Bose–Bose mixture on the honeycomb bilayer at filling 1/2 + 1/2

Each site of the infinite honeycomb bilayer (one layer directly above the other) holds any number of bosons a and b, with n = n_a + n_b. A site has 3 in-plane bonds and 1 interlayer bond.
H = −Σ_in-plane K_ij − Σ_interlayer K_ij + Σ u_i, with K_ij = a_i†a_j + b_i†b_j + h.c. and u = 6n_a(n_a − 1) + 6n_b(n_b − 1) + 24n_a n_b.
Bound e, the lowest energy per site at mean density ⟨n_a⟩ = 1/2 and ⟨n_b⟩ = 1/2.

Bounds and percentage ranges are rounded outwards (lower ends down, upper ends up). Gaps and other percentages come from the printed numbers.

Anderson's bound writes H as a sum of overlapping cluster Hamiltonians h, each at least its lowest level. Single bonds need no chemical potential here. Each h conserves N = Σ n, so small N can be diagonalized (levels at or near the minimum are rounded down, to certified floors). For the tail of large N, h is bounded by a sum of one-site floors, since ±K_ij ≤ n_i + n_j, and minimizing over the composition gives u ≥ 6n² − 6n.
An in-plane bond has h = −K₁₂ + ¼(u₁ + u₂). On |a, b⟩, |ab, 0⟩ (symmetrized) it is [0, −2; −2, 6]. For N = 0…2 the lowest levels, with their (N_a, N_b), are 0, −1.0001 (1, 0), −1.0001 (2, 0). For whole n the floor is 1.5n² − 2.5n ≥ 2n − 3 on each end, so h ≥ 2N − 6, which is at least 0 from N = 3 on.
An interlayer bond has the same h as an in-plane bond.
So e ≥ 3/2 × (−1.0001) + 1/2 × (−1.0001) ≥ −2.001.

For the star of bonds around a site, let h be 0.63u − 2.47n at the centre, plus the mean of 0.28u − 0.33n − 1.5K over its 3 in-plane neighbours, plus 0.09u − 0.11n − 0.5K for its interlayer neighbour. For N = 0…9 the lowest levels, with their (N_a, N_b), are 0, −2.837 (1, 0), −3.482 (2, 0), −3.912 (3, 0), −4.15 (4, 0), −4.167 (5, 0), −3.83 (6, 0), −3.22 (7, 0), −2.366 (8, 0), −1.261 (9, 0). For whole n the floor is 3.78n² − 8.25n ≥ n − 5.47 on the centre, 0.56n² − 1.17n ≥ n − 2.1 on each of 3 tips and 0.54n² − 1.15n ≥ n − 2.14 on one tip, so h ≥ N − 13.91, which is at least −3.91 from N = 10 on. The stars add up to H with u replaced by u − 2.91n, so e ≥ 2.91 − 4.167 ≥ −1.257.

Trial states bound e from above. The best Gutzwiller product of one-site states that was found without phase separation has probabilities P(0), P(1), … ≈ 0.104, 0.793, 0.101, 0.002, <0.001, … with |⟨a⟩| = 0.26 and |⟨b⟩| = 0.64 on 2 of 4 sites, and 0.104, 0.793, 0.101, 0.002, <0.001, … with |⟨a⟩| = 0.64 and |⟨b⟩| = 0.26 on 2 of 4 sites. From its unrounded amplitudes, on-site energy 1.3953 and hopping −1.7882 give e ≤ −0.392. Products of clusters of 2 sites, holding all the interlayer bonds, give −0.436. Those of 3 sites, holding 1/3 of the in-plane bonds and 1/3 of the interlayer bonds, give −0.514. Separating the species, each at density 1, in a cluster product, gives 1/2 × (−0.877) + 1/2 × (−0.877), or e ≤ −0.877.

In the table, a cluster's bonds first have equal weights within a class, each with its share of its ends. Then each u, n_a, n_b and bond gets its own weight. The chemical potential is optimized for every entry. Sectors up to the listed N (lower for a row's smaller clusters) are certified one by one, on symmetric states, which hold the lowest level by Perron–Frobenius. Gaps from the reweighted bounds to −0.877 are relative to T = 2.56, the size of the hopping energy in the phase-separated state.
clusters | sites | N ≤ | states in the largest sector | e ≥ (equal) | e ≥ (reweighted) | gap | seconds
bonds | 2, 2 | 18 | 50 | −2.001 | −2.001 | 44% | 1
pairs of adjacent bonds of one class + interlayer bonds | 3, 2 | 6 | 52 | −1.719 | −1.683 | 31% | 0.3
4-rings | 4 | 8 | 313 | −1.536 | −1.536 | 26% | 0.5
stars | 5 | 9 | 1865 | −1.290 | −1.257 | 15% | 3

Once averaged over the lattice's symmetries, a state has the same ⟨n⟩, ⟨u⟩ and ⟨K⟩ throughout each class, and reweighting exploits that. The optimum of the equally weighted stars has these uncertified averages:
part | averages | its best share of the class's u or K
α: 1 site of degree 4 | ⟨n⟩ = 1.00, ⟨u⟩ = 1.61 | 0.63
β: 3 sites of degree 1 | ⟨n⟩ = 1.00, ⟨u⟩ = 1.14 | 0.28
γ: 1 site of degree 1 | ⟨n⟩ = 1.00, ⟨u⟩ = 1.14 | 0.09
3 in-plane bonds α–β | ⟨K⟩ = 1.33 | 1.00
1 interlayer bond α–γ | ⟨K⟩ = 1.33 | 1.00
After reweighting, ⟨u⟩ = 1.44 on sites, ⟨K⟩ = 1.35 on in-plane bonds and ⟨K⟩ = 1.35 on interlayer bonds. Leaving the weights of n or of u unoptimized gives −1.270 or −1.290. With all weights free, also making equivalent sites agree on every P(n) up to n = 4 adds nothing visible. At the reweighted optimum (−1.257) the 5-site cluster has N = 5. Thus −1.257 ≤ e ≤ −0.877, and the Gutzwiller bound is too high by 18% to 34% of T.

With the hopping scaled by s, using reweighted stars:
s | e ≥ | Gutzwiller e ≤
1/4 | −0.051 | 0.000
1/2 | −0.250 | 0.000
3/4 | −0.657 | −0.051
5/4 | −1.985 | −0.909
3/2 | −2.787 | −1.528
2 | −4.513 | −2.954
As e is concave in s, the true hopping energy at s = 1 is at least (−4.513 + 0.877)/1 = −3.636 and at most (−0.877 + 0.25)/0.5 = −1.254.